Ising model on the hcp lattice, with J₁, J₁′, J₂ and J₃

The infinite hcp lattice consists of the integer points (x, y, z) with x − y ≡ 0 mod 3 for even z and x − y ≡ 1 mod 3 for odd z, with metric R² = x² + xy + y² + 2z². Each site has a spin σ = ±1, and H = Σ J σᵢσⱼ, counting each pair once, with couplings labelled by symmetry class.

class | R² | example | pairs per site
1 | 3 | (0,0,0) to (1,1,0), Δz = 0 | 3
1′ | 3 | (0,0,0) to (1,0,1), Δz = ±1 | 3
2 | 6 | (0,0,0) to (0,2,1) | 3
3 | 8 | (0,0,0) to (0,0,2) | 1

Bound the ground-state energy per site, E₀, for (J₁, J₁′, J₂, J₃) = (12, −12, −4, 1), (4, 2, 1, 1), (3, 3, 1, −1), (4, −3, −1, 1), (3, 1, −1, 1), (1, −1, 1, −1), (−10, −3, 2, 3) and (3, −3, −2, 1).

With spatial averages C = ⟨σᵢσⱼ⟩, the energy per site is E = 3J₁C₁ + 3J₁′C₁′ + 3J₂C₂ + J₃C₃. An inequality that holds in every state of a small cluster can be averaged over all the cluster's symmetry images. That makes it a linear constraint on these moments in any configuration, periodic or not. Below, a, b, c, … are the values on a cluster's sites, in order, and brackets give the classes of their pairs. Each step adds a constraint that the last optimum violates, and minimizes E again. The steps were picked from a wider search, with the final certificate known.

For (12, −12, −4, 1), E = 36C₁ − 36C₁′ − 12C₂ + C₃. Term by term, E ≥ −85 at the moments (C₁, C₁′, C₂, C₃) = (−1, 1, 1, −1).
On the equilateral triangle a (0,0,0), b (1,1,0), c (1,0,1) [ab in class 1; ac, bc in 1′], ⟨(a+b−c)²⟩ = 3 + 2C₁ − 4C₁′ ≥ 1, as the sum is odd, so L₁ = 1 + C₁ − 2C₁′ ≥ 0. It was −2 at the last optimum; now linear programming gives E ≥ −49 at (−1, 0, 1, −1).
On the equilateral triangle a (0,0,0), b (1,1,0), c (−1,2,0) [all pairs in class 1], (a+b+c)² ≥ 1 gives L₂ = 1 + 3C₁ ≥ 0. It was −2; now E ≥ −37 at (−1/3, 1/3, 1, −1).
On (0,0,0), (1,1,0), (0,2,1) [ab in 1; bc in 1′; ac in 2], (a+b−c)² ≥ 1 gives L₃ = 1 + C₁ − C₁′ − C₂ ≥ 0. It was −2/3; now E ≥ −29 at (−1/3, 1/3, 1/3, −1).
On (0,0,0), (0,2,1), (0,0,2) [ab, bc in 2; ac in 3], (a−b+c)² ≥ 1 gives L₄ = 1 − 2C₂ + C₃ ≥ 0. It was −2/3; now E ≥ −85/3 at (−1/3, 1/3, 1/3, −1/3).
On a (0,0,0), b (1,1,0), c (−1,2,0), d (1,0,1), e (0,2,1) [ab, ac, bc, de in 1; ad, bd, be, ce in 1′; ae, cd in 2], ⟨(a+b+c−d−e)²⟩ = 5 + 8C₁ − 8C₁′ − 4C₂ ≥ 1, so L₅ = 1 + 2C₁ − 2C₁′ − C₂ ≥ 0. It was −2/3; now E ≥ −21 at (−1/3, 1/3, −1/3, −1).
On the triangular bipyramid a (1,0,−1), b (2,−1,0), c (0,0,0), d (1,1,0), e (1,0,1) [bc, bd, cd in 1; ab, ac, ad, be, ce, de in 1′; ae in 3], ⟨(b+c+d−a−e)²⟩ = 5 + 6C₁ − 12C₁′ + 2C₃ ≥ 1, so L₆ = 2 + 3C₁ − 6C₁′ + C₃ ≥ 0. It was −2; now E ≥ −19 at (−1/3, 1/3, −1/3, 1).
The certificate is E + 19 = 2L₂ + 12L₅ + 2L₆ + (1 − C₃), in which no term is negative. From above, a search of periodic cells suggests σ = −1 only where y ≡ 0, 1 mod 4 (8-site cell). Per cell 16 of 24, 8 of 24, 16 of 24 and 0 of 8 pairs are antiparallel, which matches the optimum, so E₀ = −19.
Relative to the ordering energy (a uniformly random configuration’s energy minus this one’s), 19, the gap went 347%, 158%, 95%, 53%, 49%, 11%, 0, and dropping one constraint reopens it to 21% (L₂), 42% (L₅) or 11% (L₆). For general couplings the multipliers are (2J₁ + J₁′ + 2J₂)/2 on L₂, −3J₂ on L₅, (2J₂ − J₁′)/2 on L₆ and (2J₂ − J₁′ − 2J₃)/2 on (1 − C₃). Varying J₃ alone, the proof holds for J₃ ≤ 2. Above 2 the structure is beaten by σ = +1 only where x + y − z ≡ 0 mod 3 (6-site cell), with moments (−1/3, 1/9, 1/9, −1/3).

For (4, 2, 1, 1), E = 12C₁ + 6C₁′ + 3C₂ + C₃. With L₁ to L₆, E ≥ −14 at (−1/3, −1, −1, −1).
On the sites of L₃, (a+b+c)² ≥ 1 gives L₇ = 1 + C₁ + C₁′ + C₂ ≥ 0. It was −4/3; now E ≥ −28/3 at (−1/3, −1, 1/3, −1/3).
On the sites of L₁, (a+b+c)² ≥ 1 gives L₈ = 1 + C₁ + 2C₁′ ≥ 0. It was −4/3; now E ≥ −8 at (−1/3, −1/3, −1/3, −1).
On the sites of L₄, (a+b+c)² ≥ 1 gives L₉ = 1 + 2C₂ + C₃ ≥ 0. It was −2/3; now E ≥ −22/3 at (−1/3, −1/3, −1/3, −1/3).
On the sites of L₅, ⟨(a+b+c+d+e)²⟩ = 5 + 8C₁ + 8C₁′ + 4C₂ ≥ 1, so L₁₀ = 1 + 2C₁ + 2C₁′ + C₂ ≥ 0. It was −2/3; now E ≥ −6 at (−1/3, −1/6, 0, −1).
On a (0,0,0), b (1,0,1), c (−1,1,1), d (0,2,1), e (0,0,2) [bc, bd, cd in 1; ab, ac, be, ce in 1′; ad, de in 2; ae in 3], ⟨(a+b+c+d+e)²⟩ = 5 + 6C₁ + 8C₁′ + 4C₂ + 2C₃ ≥ 1, so L₁₁ = 2 + 3C₁ + 4C₁′ + 2C₂ + C₃ ≥ 0. It was −2/3; now E ≥ −16/3 at (−1/3, −1/3, 1/3, −1/3).
The certificate is E + 16/3 = (7/3)L₂ + L₁₀ + L₁₁. Take σ = −1 only where 2x − z ≡ 0, 1, 2 mod 6 (6-site cell). Per cell 12 of 18, 10 of 18, 10 of 18 and 4 of 6 pairs are antiparallel, and the moments are (−1/3, −1/9, −1/9, −1/3), so E₀ = −16/3.
Relative to the ordering energy, 16/3, the gap went 163%, 75%, 50%, 38%, 13%, 0, and dropping one constraint reopens it to 22% (L₂), 13% (L₁₀) or 13% (L₁₁). The simpler choice of σ = −1 only where 2x + 2y + z ≡ 0, 3 mod 4 (4-site cell) has moments (−1/3, 0, 0, −1), so the certificate's nonzero term is L₁₀ = 1/3, and it lies 1/3 above the lower bound.

For (3, 3, 1, −1), E = 9C₁ + 9C₁′ + 3C₂ − C₃. With L₁ to L₁₁, E ≥ −6 at (−1/3, −1/3, 1/3, 1).
The certificate is E + 6 = (1/2)L₂ + (3/2)L₈ + 3L₁₀ + (1 − C₃). Take σ = −1 only where y + 2z ≡ 0, 1 mod 4 (8-site cell). Per cell 16 of 24, 16 of 24, 8 of 24 and 0 of 8 pairs are antiparallel, which matches the optimum, so E₀ = −6.
Relative to the ordering energy, 6, dropping one constraint reopens the gap to 4.2% (L₂), 17% (L₈) or 33% (L₁₀). As C₁′ = −1/3 − (1/6)L₂ + (1/2)L₈, any configuration within ε of E₀ has −1/3 − (1/3)ε ≤ C₁′ ≤ −1/3 + (1/3)ε.

For (4, −3, −1, 1), E = 12C₁ − 9C₁′ − 3C₂ + C₃. With L₁ to L₁₁, E ≥ −29/5 at (−1/3, 1/15, 1/5, −3/5).
On the sites of L₁₁, ⟨(b+c+d−a−e)²⟩ = 5 + 6C₁ − 8C₁′ − 4C₂ + 2C₃ ≥ 1, so L₁₂ = 2 + 3C₁ − 4C₁′ − 2C₂ + C₃ ≥ 0. It was −4/15; now E ≥ −17/3 at (−1/3, 1/9, 1/9, −1/3).
The certificate is E + 17/3 = (5/3)L₂ + 2L₅ + (1/2)L₆ + (1/2)L₁₂. Take σ = +1 only where x + y − z ≡ 0 mod 3 (6-site cell). Per cell 12 of 18, 8 of 18, 8 of 18 and 4 of 6 pairs are antiparallel, which matches the optimum, so E₀ = −17/3.
Relative to the ordering energy, 17/3, the gap went 2.4%, 0, and dropping one constraint reopens it to 15% (L₂), 24% (L₅), 12% (L₆) or 2.4% (L₁₂). For general couplings the multipliers are (3J₁ + 2J₁′ + 2J₂ + J₃)/3 on L₂, −J₁′ − J₂ − 2J₃ on L₅, (2J₂ − J₁′)/2 on L₆ and (J₁′ − 2J₂ + 2J₃)/2 on L₁₂. Varying J₂ alone, the proof holds for −3/2 ≤ J₂ ≤ −1/2. Above −1/2 the structure is beaten by σ = −1 only where y ≡ 0, 1 mod 4 (8-site cell), with moments (−1/3, 1/3, −1/3, 1).

For (3, 1, −1, 1), E = 9C₁ + 3C₁′ − 3C₂ + C₃. With L₁ to L₁₂, E ≥ −6 at (−1/3, −1/3, 1, 1).
The certificate is E + 6 = (5/2)L₂ + L₄ + (3/2)L₈ + (1 − C₂). Take σ = −1 only where x + y ≡ 0 mod 2 (4-site cell, B19 order). Per cell 8 of 12, 8 of 12, 0 of 12 and 0 of 4 pairs are antiparallel, which matches the optimum, so E₀ = −6.
Relative to the ordering energy, 6, dropping one constraint reopens the gap to 13% (L₂), 22% (L₄) or 17% (L₈). The simpler choice of σ = −1 only where z ≡ 1 mod 2 (2-site cell) has moments (1, −1, −1, 1), so the certificate's nonzero terms are L₂ = 4, L₄ = 4 and 1 − C₂ = 2, and it lies (5/2)·4 + 4 + 2 = 16 above the lower bound.

For (1, −1, 1, −1), E = 3C₁ − 3C₁′ + 3C₂ − C₃. With L₁ to L₁₂, E ≥ −6 at (−1/3, 1/3, −1, 1).
The certificate is E + 6 = (3/2)L₁ + (1/2)L₂ + 3(1 + C₂) + (1 − C₃). Take σ = −1 only where x + y + z ≡ 0 mod 2 (4-site cell). Per cell 8 of 12, 4 of 12, 12 of 12 and 0 of 4 pairs are antiparallel, which matches the optimum, so E₀ = −6.
As C₁′ = 1/3 − (1/2)L₁ + (1/6)L₂, any configuration within ε of E₀ has 1/3 − (1/3)ε ≤ C₁′ ≤ 1/3 + (1/3)ε.

For (−10, −3, 2, 3), E = −30C₁ − 9C₁′ + 6C₂ + 3C₃. With L₁ to L₁₂, E ≥ −42 at (1, 1, −1, 1).
On the sites of L₃, (a−b+c)² ≥ 1 gives L₁₃ = 1 − C₁ − C₁′ + C₂ ≥ 0. It was −2; now E ≥ −33 at (1, 0, 0, −1).
The certificate is E + 33 = (3/2)L₄ + 9L₁₃ + 21(1 − C₁) + (3/2)(1 + C₃). Take σ = −1 only where z ≡ 0, 3 mod 4 (4-site cell). Per cell 0 of 12, 6 of 12, 6 of 12 and 4 of 4 pairs are antiparallel, which matches the optimum, so E₀ = −33.
Relative to the ordering energy, 33, the gap went 27%, 0, and dropping one constraint reopens it to 6.1% (L₄) or 27% (L₁₃). For general couplings the multipliers are (−3J₁′ − 3J₂)/2 on L₄, −3J₁′ on L₁₃, 3J₁′ − 3J₁ on (1 − C₁) and (3J₁′ + 3J₂ + 2J₃)/2 on (1 + C₃). Varying J₂ alone, the proof holds for 1 ≤ J₂ ≤ 3. Below 1 the structure is beaten by σ = +1 everywhere, with moments (1, 1, 1, 1).

For (3, −3, −2, 1), E = 9C₁ − 9C₁′ − 6C₂ + C₃. With L₁ to L₁₃, E ≥ −16/3 at (−1/3, 0, 1/3, −1/3).
On a (1,0,−1), b (2,1,−1), c (0,2,−1), d (2,−1,0), e (0,0,0), f (3,0,0), g (1,1,0), k (−1,2,0), l (2,2,0), m (0,3,0), o (3,−1,1), p (1,0,1), r (−1,1,1), s (2,1,1), t (0,2,1), u (1,3,1), v (1,1,2), add these lines, whose means follow the arrows:
  2(df + dg + eg + ek + fg + gk + gl + gm + lm + ps + pt + st) + ab + ac + bc + de + fl + km + op + os + pr + rt + su + tu → 36C₁
  −(ad + ae + ag + bf + bg + bl + cg + ck + cm + do + er + fo + kr + lu + mu) − 2(dp + ep + fs + kt + ls + mt) − 3(gp + gs + gt) → −36C₁′
  −(af + ak + bd + bm + ce + cl + go + gr + gu + ov + rv + uv) − 2(ds + et + fp + kp + lt + ms) → −24C₂
  ap + bs + ct + gv → 4C₃
Over 2¹⁷ states the least sum is −20, so L₁₄ = 5 + 9C₁ − 9C₁′ − 6C₂ + C₃ ≥ 0. It was −1/3; now E ≥ −5 at (−1/3, 1/9, 1/9, −1/3).
The certificate is E + 5 = L₁₄. Take σ = +1 everywhere. Per cell 0 of 6, 0 of 6, 0 of 6 and 0 of 2 pairs are antiparallel, and the moments are (1, 1, 1, 1), so E₀ = −5.
Relative to the ordering energy, 5, the gap went 6.7%, 0, and dropping one constraint reopens it to 6.7% (L₁₄).

The searches whose results were kept took 2 s.